From D towards DQG, one inequality at a time: CSS with C–S1 at 2.6 Å, (8e, 7o)

The model geometry is linear, with these bond lengths in Å: C–S1 1.55; S1–S2 1.93. From there C–S1 is set to 2.6 Å, the pieces moving rigidly. H is the Coulomb Hamiltonian of 8 electrons in the 7 natural orbitals of a ¹A₁ CASSCF/cc-pVDZ solution, with 15 inner orbitals (9 a₁, 3 b₁, 3 b₂) kept full. This finite model is defined by its integrals in double precision, and its lower bounds say nothing about the continuum.

Orbitals (C2v labels; main atomic weights):
1 (a₁): σ(C–S1, S1–S2); S1 3p 46%, S1 3s 26%
2 (a₁): C 2sσ
3 (b₂), 4 (b₁): mixed π; C 2p 48%, S2 3p 26%
5 (b₁), 6 (b₂): π*(C–S1, S1–S2); C 2p 52%, S1 3p 25%
7 (a₁): C 2pσ

The determinant Φ with occupations |2222000⟩ lies at −832.4743 hartree. E is H's lowest singlet eigenvalue, in millihartree (mEh) from there, and −E will be called the correlation energy. Starting from the D lower bound, how much does each short violated inequality of type Q or G buy?

Energy bounds are rounded outwards (lower ones down, upper ones up). The gaps and percentages that follow come from the printed numbers.

⟨H⟩ is linear in the one- and two-electron density matrices (the moments), so its minimum under conditions that every state obeys is a lower bound, here certified in interval arithmetic. The minimizing moments are called the optimum. With annihilators a, occupations n = a†a and their total N, ⟨B†B⟩ ≥ 0 for any linear combination B of monomials aa (D), a†a† (Q) or a†a (G). The moments are spin-invariant, and obey the sum rules ⟨X(N − 8)⟩ = ⟨XS_z⟩ = 0 for X = 1 or a†a.

Full CI (142 ¹A₁ functions) gives a state Ψ with the leading weights |2222000⟩ 0.349, |2211110⟩ 0.191, |2220200⟩ 0.164, |2202020⟩ 0.164, |2200220⟩ 0.102, |2022002⟩ 0.0072 and occupations 1.993, 1.955, 1.253, 1.253, 0.748, 0.748, 0.050. With such a weight, Φ may lie well above the Hartree–Fock determinant, which would make relative gaps look smaller. Ψ proves E ≤ −272.69 and is numerically exact, so a lower bound's gap to that is its own slack. D gives E ≥ −4477.4, a gap of 1542% of the correlation energy, and DQG gives E ≥ −283.80 (4.1%, in 0.07 s). Each step below finds a few monomials that expose a violation in the last optimum, imposes the condition on all their combinations (a small block of its matrix), and minimizes again. Progress is given as a share of the way from D to DQG. Moments are uncertified, and those of the D optimum include the occupations 3.904, 3.516, 0.010, 0.010, 0.010, 0.010, 0.538.

Step 1. The optimum violates G on orbitals 1 [σ(C–S1, S1–S2)] and 2 [C 2sσ]. For B = a†₁↑a₂↓, B†B = (1−n₁↑)n₂↓ = n₂↓ − n₁↑n₂↓ has the mean 0.003 in Ψ, but −4.982 in that optimum. Then E ≥ −3873.3, up by 604.1, and 14% of the way.

Step 2. The optimum violates Q on orbital 2 [C 2sσ]. For B = a†₂↑a†₂↓, B†B = (1−n₂↑)(1−n₂↓) = 1 − n₂↑ − n₂↓ + n₂↑n₂↓ has the mean 0.022 in Ψ, but −2.467 in that optimum. Then E ≥ −3396.0, up by 477.3, and 26% of the way.

Step 3. The optimum violates G on orbitals 1 [σ(C–S1, S1–S2)] and 7 [C 2pσ]. For B = a†₁↑a₇↓, B†B = (1−n₁↑)n₇↓ = n₇↓ − n₁↑n₇↓ has the mean 0.001 in Ψ, but −3.530 in that optimum. Then E ≥ −3246.6, up by 149.4, and 29% of the way.

Step 4. The optimum violates G on orbitals 1 [σ(C–S1, S1–S2)], 3 [mixed π] and 6 [π*(C–S1, S1–S2)]. Take B₁ = a†₃↑a₁↓ and B₂ = a†₆↑a₁↓.
rounded mean of | Ψ | after step 3
B₁†B₁ = n₁↓(1−n₃↑) = n₁↓ − n₁↓n₃↑ | 0.371 | −0.690
B₂†B₂ = n₁↓(1−n₆↑) = n₁↓ − n₁↓n₆↑ | 0.624 | −0.802
B₁†B₂ = −n₁↓a†₆↑a₃↑ | 0.001 | 2.203
The last column's −0.802 for B₂ is already impossible, and the cross term makes it worse. For B = B₁ − B₂, ⟨B†B⟩ = −0.690 − 0.802 − 2×2.203 = −5.898, against 0.993 in Ψ. Then E ≥ −3246.6, with no visible gain.

Step 5. The optimum violates Q on orbital 1 [σ(C–S1, S1–S2)]. For B = a†₁↑a†₁↓, B†B = (1−n₁↑)(1−n₁↓) = 1 − n₁↑ − n₁↓ + n₁↑n₁↓ has the rounded mean 0.000 in Ψ, but −1.633 in that optimum. Then E ≥ −3200.6, up by 46.0, and 30% of the way.

Step 6. The optimum violates Q on orbitals 1 [σ(C–S1, S1–S2)] and 2 [C 2sσ]. Take B₁ = a†₁↑a†₁↓ and B₂ = a†₂↑a†₂↓.
rounded mean of | Ψ | after step 5
B₁†B₁ = (1−n₁↑)(1−n₁↓) = 1 − n₁↑ − n₁↓ + n₁↑n₁↓ | 0.000 | 0.000
B₂†B₂ = (1−n₂↑)(1−n₂↓) = 1 − n₂↑ − n₂↓ + n₂↑n₂↓ | 0.022 | 0.000
B₁†B₂ = a₁↓a₁↑a†₂↑a†₂↓ = a†₂↑a†₂↓a₁↓a₁↑ | 0.001 | −1.198
For B = B₁ + B₂, the last column gives ⟨B†B⟩ = 0.000 + 0.000 − 2×1.198 = −2.396, against 0.024 in Ψ. Then E ≥ −3144.2, up by 56.4, and 32% of the way.

Step 7. The optimum violates G on orbitals 1 [σ(C–S1, S1–S2)], 2 [C 2sσ] and 7 [C 2pσ]. Take B₁ = a†₇↑a₁↑ and B₂ = a†₂↑a₁↑.
rounded mean of | Ψ | after step 6
B₁†B₁ = n₁↑(1−n₇↑) = n₁↑ − n₁↑n₇↑ | 0.974 | 0.130
B₂†B₂ = n₁↑(1−n₂↑) = n₁↑ − n₁↑n₂↑ | 0.022 | −0.003
B₁†B₂ = −n₁↑a†₂↑a₇↑ | 0.000 | −0.953
The last column's −0.003 for B₂ is already impossible, and the cross term makes it worse. For B = B₁ + B₂, ⟨B†B⟩ = 0.130 − 0.003 − 2×0.953 = −1.779, against 0.996 in Ψ. Then E ≥ −3111.2, up by 33.0, and 33% of the way.

Step 8. The optimum violates G on orbitals 1 [σ(C–S1, S1–S2)], 2 [C 2sσ], 3 [mixed π] and 6 [π*(C–S1, S1–S2)]. Take B₁ = a†₁↑a₆↑ and B₂ = a†₂↑a₃↑.
rounded mean of | Ψ | after step 7
B₁†B₁ = (1−n₁↑)n₆↑ = n₆↑ − n₁↑n₆↑ | 0.001 | −0.028
B₂†B₂ = (1−n₂↑)n₃↑ = n₃↑ − n₂↑n₃↑ | 0.014 | −0.161
B₁†B₂ = a†₆↑a₁↑a†₂↑a₃↑ = −a†₂↑a†₆↑a₃↑a₁↑ | 0.000 | −0.698
The last column's −0.161 for B₂ is already impossible, and the cross term makes it worse. For B = B₁ + B₂, ⟨B†B⟩ = −0.028 − 0.161 − 2×0.698 = −1.585, against 0.015 in Ψ. Then E ≥ −3109.6, up by 1.6, and 33% of the way.

Step 9. The optimum violates G on orbitals 2 [C 2sσ], 4 [mixed π] and 5 [π*(C–S1, S1–S2)]. Take B₁ = a†₄↑a₂↑ and B₂ = a†₅↑a₂↑.
rounded mean of | Ψ | after step 8
B₁†B₁ = n₂↑(1−n₄↑) = n₂↑ − n₂↑n₄↑ | 0.365 | −0.048
B₂†B₂ = n₂↑(1−n₅↑) = n₂↑ − n₂↑n₅↑ | 0.613 | −0.273
B₁†B₂ = −n₂↑a†₅↑a₄↑ | 0.000 | −1.105
The last column's −0.273 for B₂ is already impossible, and the cross term makes it worse. For B = B₁ + B₂, ⟨B†B⟩ = −0.048 − 0.273 − 2×1.105 = −2.531, against 0.978 in Ψ. Then E ≥ −3088.8, up by 20.8, and 33% of the way.

Step 10. The optimum violates G on orbitals 3 [mixed π], 6 [π*(C–S1, S1–S2)] and 7 [C 2pσ]. Take B₁ = a†₆↑a₇↓ and B₂ = a†₃↑a₇↓.
rounded mean of | Ψ | after step 9
B₁†B₁ = (1−n₆↑)n₇↓ = n₇↓ − n₆↑n₇↓ | 0.015 | −0.191
B₂†B₂ = (1−n₃↑)n₇↓ = n₇↓ − n₃↑n₇↓ | 0.010 | −0.211
B₁†B₂ = −n₇↓a†₃↑a₆↑ | −0.001 | −0.763
The last column's −0.211 for B₂ is already impossible, and the cross term makes it worse. For B = B₁ + B₂, ⟨B†B⟩ = −0.191 − 0.211 − 2×0.763 = −1.928, against 0.023 in Ψ. Then E ≥ −3069.2, up by 19.6, and 34% of the way.

Some later steps, taken in the same way:
step | type | the block's lowest eigenvalue | E ≥ | of the way | gap over −E
15 | G | −0.61 | −3001.6 | 35% | 1001%
20 | G | −0.69 | −2646.4 | 44% | 870%
30 | G | −0.28 | −2358.7 | 51% | 765%
40 | Q | −0.27 | −2211.5 | 54% | 711%

At step 10, withdrawing the block of step 1, 2, 3, 4, 5, 6, 7, 8, 9 or 10 would cost 43.1, under 0.1, 13.4, under 0.1, under 0.1, 30.6, 62.3, 42.0, 40.4 or 19.6 mEh. After step 40, the whole matrices still have an eigenvalue of −0.37 in Q and −2.9 in G.